Do the charges −1, −1.2 and 3/2 bind at masses 1, 1/2 and ∞?

In the 3D continuum (ħ = 1), three particles with masses 1, 1/2 and ∞ and charges −1, −1.2 and 3/2 have
H = p₁²/2 + p₂² + 1.2/r₁₂ − 3/(2r₁₃) − 1.8/r₂₃.
E is the bottom of the spectrum, with particle 3 fixed.

Final and intermediate bounds are rounded outwards (lower ones down, upper ones up), with their coefficients rounded in the safe direction. Percentages come from the printed numbers.

1. The threshold. The atom 13 has reduced mass 1 and energy −9/8 and the atom 23 has reduced mass 1/2 and energy −0.81, so binding means E < −9/8. Far away, particle 2 feels −0.6/r, which guarantees some binding but not how much.

2. One exponential. Any state's mean energy bounds E from above. Put r₁₂ = x + y, r₁₃ = x + z, r₂₃ = y + z, with volume r₁₂r₁₃r₂₃ dx dy dz. For the weight exp(−αx − βy − γz), let Π = αβγ. In units of 1/Π³, the overlap (the integral of 1) is 2(α + β + γ)(αβ + αγ + βγ) − 4Π, and the integral of 1/r₁₂ is 2α²β² + (α + β + γ)Π. By parts, ψ = e^(−F) has ⟨p²⟩ = ⟨∇²F⟩/2. Between two exponentials with exponents a, b and a′, b′ at a particle, its p² gives (a + b)(a′ + b′) − (ab′ + a′b)(1 − cos θ), with θ the angle there, and the integral of 1 − cos θ₁ is 4α²(β + γ). Take ψ = exp(r₁₂/2 − 9r₁₃/2 − 2r₂₃).
ψ² has (α, β, γ) = (8, 3, 13), Π = 312 and overlap 2·24·167 − 4·312 = 6768. 1/r₁₂ gives 2·24² + 7488 = 8640, 1/r₁₃ gives 2·104² + 7488 = 29120 and 1/r₂₃ gives 2·39² + 7488 = 10530.
Then p₁² gives −(1/2)·8640 + (9/2)·29120 = 126720 and p₂² gives −(1/2)·8640 + 2·10530 = 16740. The kinetic energy is (1/2)·126720 + 16740 = 80100 and the net attraction is −1.2·8640 + (3/2)·29120 + 1.8·10530 = 52266.
Multiplying the exponents by λ gives ⟨H⟩ ≤ 11.8352λ² − 7.72251λ. At λ ≈ 0.3263, E ≤ −7.72251²/(4·11.8352) ≤ −1.2597. That is 12.0% below −9/8.

3. Two exponentials. Take ψ = φ + 0.8χ, with φ = exp(r₁₂ − 4r₁₃ − 3r₂₃) and χ = exp(−4r₁₃ − r₂₃).
φ² has (α, β, γ) = (6, 4, 14), Π = 336 and overlap 2·24·164 − 4·336 = 6528. 1/r₁₂ gives 2·24² + 8064 = 9216, 1/r₁₃ gives 2·84² + 8064 = 22176 and 1/r₂₃ gives 2·56² + 8064 = 14336.
Then p₁² gives −9216 + 4·22176 = 79488 and p₂² gives −9216 + 3·14336 = 33792. The kinetic energy is (1/2)·79488 + 33792 = 73536 and the net attraction is −1.2·9216 + (3/2)·22176 + 1.8·14336 = 48009.6.
φχ has (α, β, γ) = (7, 3, 12), Π = 252 and overlap 2·22·141 − 4·252 = 5196. 1/r₁₂ gives 2·21² + 5544 = 6426, 1/r₁₃ gives 2·84² + 5544 = 19656 and 1/r₂₃ gives 2·36² + 5544 = 8136. The three 1 − cos θ give 2940, 684 and 5760.
Then p₁² gives 12·5196 + 4·2940 = 74112 and p₂² gives 2·5196 + 684 = 11076. The kinetic energy is (1/2)·74112 + 11076 = 48132 and the net attraction is −1.2·6426 + (3/2)·19656 + 1.8·8136 = 36417.6.
χ² has (α, β, γ) = (8, 2, 10), Π = 160 and overlap 2·20·116 − 4·160 = 4000. 1/r₁₂ gives 2·16² + 3200 = 3712, 1/r₁₃ gives 2·80² + 3200 = 16000 and 1/r₂₃ gives 2·20² + 3200 = 4000.
Then p₁² gives 4·16000 = 64000 and p₂² gives 4000. The kinetic energy is (1/2)·64000 + 4000 = 36000 and the net attraction is −1.2·3712 + (3/2)·16000 + 1.8·4000 = 26745.6.
Relative to φ², the other two have the weights 1.6·(4/3)³ = 512/135 and 0.64·(21/10)³ = 5.92704. The sums are about 49942.5 for the norm, 469455 for the kinetic energy and 344649 for the attraction.
Multiplying the exponents by λ gives ⟨H⟩ ≤ 9.39991λ² − 6.90091λ. At λ ≈ 0.3671, E ≤ −6.90091²/(4·9.39991) ≤ −1.2665.

4. Bazley's lower bound. Without 1.2/r₁₂ the ground state is exp(−3r₁₃/2 − 0.9r₂₃), at −9/8 − 0.81 = −1.935, and the next level is 0.6075 higher. The bare ground state has ⟨r₁₂⟩ = 3/3 + 3/1.8 − (3·(3/2)² + 7·(3/2)·0.9 + 3·0.9²)/(2·2.4³) ≤ 1.993, so by Cauchy–Schwarz 1.2/r₁₂ is at least 1.2/1.993 times its projector. That lifts this one state and leaves the next level where it is.
E ≥ −1.935 + min(1.2/1.993, 0.6075) ≥ −1.3329.

Result: −1.3329 ≤ E ≤ −1.2665. The system is bound by at least 1.2665 − 9/8 = 0.1415, or about 12.6% of the atom's binding energy. A large basis gives −1.2705 (uncertified), so the proof finds about 97% of the binding.
Step 3's state has ⟨1/r₁₂⟩ ≤ 0.409, ⟨1/r₁₃⟩ ≈ 1.41 and ⟨1/r₂₃⟩ ≈ 0.506. So it stays below −9/8 while the coefficient of 1/r₁₂ is under 1.2 + 0.1415/0.409 ≥ 1.54.

Second case. Three particles with masses 1, 1/2 and ∞ and charges −1, −3/2 and 3/2 have
H = p₁²/2 + p₂² + 3/(2r₁₂) − 3/(2r₁₃) − 9/(4r₂₃).

1. The threshold. The atom 13 has reduced mass 1 and energy −9/8 and the atom 23 has reduced mass 1/2 and energy −81/64, so binding means E < −81/64 ≈ −1.2656.

2. One exponential. Take ψ = exp(r₁₂/2 − 3r₁₃ − 2r₂₃).
ψ² has (α, β, γ) = (5, 3, 10), Π = 150 and overlap 2·18·95 − 4·150 = 2820. 1/r₁₂ gives 2·15² + 2700 = 3150, 1/r₁₃ gives 2·50² + 2700 = 7700 and 1/r₂₃ gives 2·30² + 2700 = 4500.
Then p₁² gives −(1/2)·3150 + 3·7700 = 21525 and p₂² gives −(1/2)·3150 + 2·4500 = 7425. The kinetic energy is (1/2)·21525 + 7425 = 36375/2 and the net attraction is −(3/2)·3150 + (3/2)·7700 + (9/4)·4500 = 16950.
Multiplying the exponents by λ gives ⟨H⟩ ≤ 6.44947λ² − 6.01063λ. At λ ≈ 0.4660, E ≤ −6.01063²/(4·6.44947) ≤ −1.4004. That is 10.6% below −81/64.

3. Two exponentials. Take ψ = φ + χ/3, with φ = exp(r₁₂ − 8r₁₃ − 4r₂₃) and χ = exp(r₁₂ − 4r₁₃ − 7r₂₃).
φ² has (α, β, γ) = (14, 6, 24), Π = 2016 and overlap 2·44·564 − 4·2016 = 41568. 1/r₁₂ gives 2·84² + 88704 = 102816, 1/r₁₃ gives 2·336² + 88704 = 314496 and 1/r₂₃ gives 2·144² + 88704 = 130176.
Then p₁² gives −102816 + 8·314496 = 2413152 and p₂² gives −102816 + 4·130176 = 417888. The kinetic energy is (1/2)·2413152 + 417888 = 1624464 and the net attraction is −(3/2)·102816 + (3/2)·314496 + (9/4)·130176 = 610416.
φχ has (α, β, γ) = (10, 9, 23), Π = 2070 and overlap 2·42·527 − 4·2070 = 35988. 1/r₁₂ gives 2·90² + 86940 = 103140, 1/r₁₃ gives 2·230² + 86940 = 192740 and 1/r₂₃ gives 2·207² + 86940 = 172638. The three 1 − cos θ give 12800, 10692 and 40204.
Then p₁² gives 21·35988 + 12·12800 = 909348 and p₂² gives 18·35988 + 11·10692 = 765396. The kinetic energy is (1/2)·909348 + 765396 = 1220070 and the net attraction is −(3/2)·103140 + (3/2)·192740 + (9/4)·172638 = 1045671/2.
χ² has (α, β, γ) = (6, 12, 22), Π = 1584 and overlap 2·40·468 − 4·1584 = 31104. 1/r₁₂ gives 2·72² + 63360 = 73728, 1/r₁₃ gives 2·132² + 63360 = 98208 and 1/r₂₃ gives 2·264² + 63360 = 202752.
Then p₁² gives −73728 + 4·98208 = 319104 and p₂² gives −73728 + 7·202752 = 1345536. The kinetic energy is (1/2)·319104 + 1345536 = 1505088 and the net attraction is −(3/2)·73728 + (3/2)·98208 + (9/4)·202752 = 492912.
Relative to φ², the other two have the weights (2/3)·(112/115)³ ≈ 0.6158420 and (1/9)·(14/11)³ ≈ 0.2290675. The sums are about 70855.8 for the norm, 2720600 for the kinetic energy and 1045310 for the attraction.
Multiplying the exponents by λ gives ⟨H⟩ ≤ 38.3963λ² − 14.7526λ. At λ ≈ 0.1921, E ≤ −14.7526²/(4·38.3963) ≤ −1.4170.

4. Bazley's lower bound. Without 3/(2r₁₂) the ground state is exp(−3r₁₃/2 − 9r₂₃/8), at −9/8 − 81/64 = −153/64, and the next level is 27/32 higher. The bare ground state has ⟨r₁₂⟩ = 3/3 + 3/(9/4) − (3·(3/2)² + 7·(3/2)·(9/8) + 3·(9/8)²)/(2·(21/8)³) ≤ 1.716, so by Cauchy–Schwarz 3/(2r₁₂) is at least (3/2)/1.716 times its projector.
E ≥ −153/64 + min((3/2)/1.716, 27/32) = −99/64 ≥ −1.5469.

Result: −1.5469 ≤ E ≤ −1.4170. The system is bound by at least 1.4170 − 81/64 ≥ 0.1513, or about 12.0% of the atom's binding energy. A large basis gives −1.4242 (uncertified), so the proof finds about 95% of the binding.
Step 3's state has ⟨1/r₁₂⟩ ≤ 0.497, ⟨1/r₁₃⟩ ≈ 1.24 and ⟨1/r₂₃⟩ ≈ 0.767. So it stays below −81/64 while the coefficient of 1/r₁₂ is under 3/2 + 0.1513/0.497 ≥ 1.80.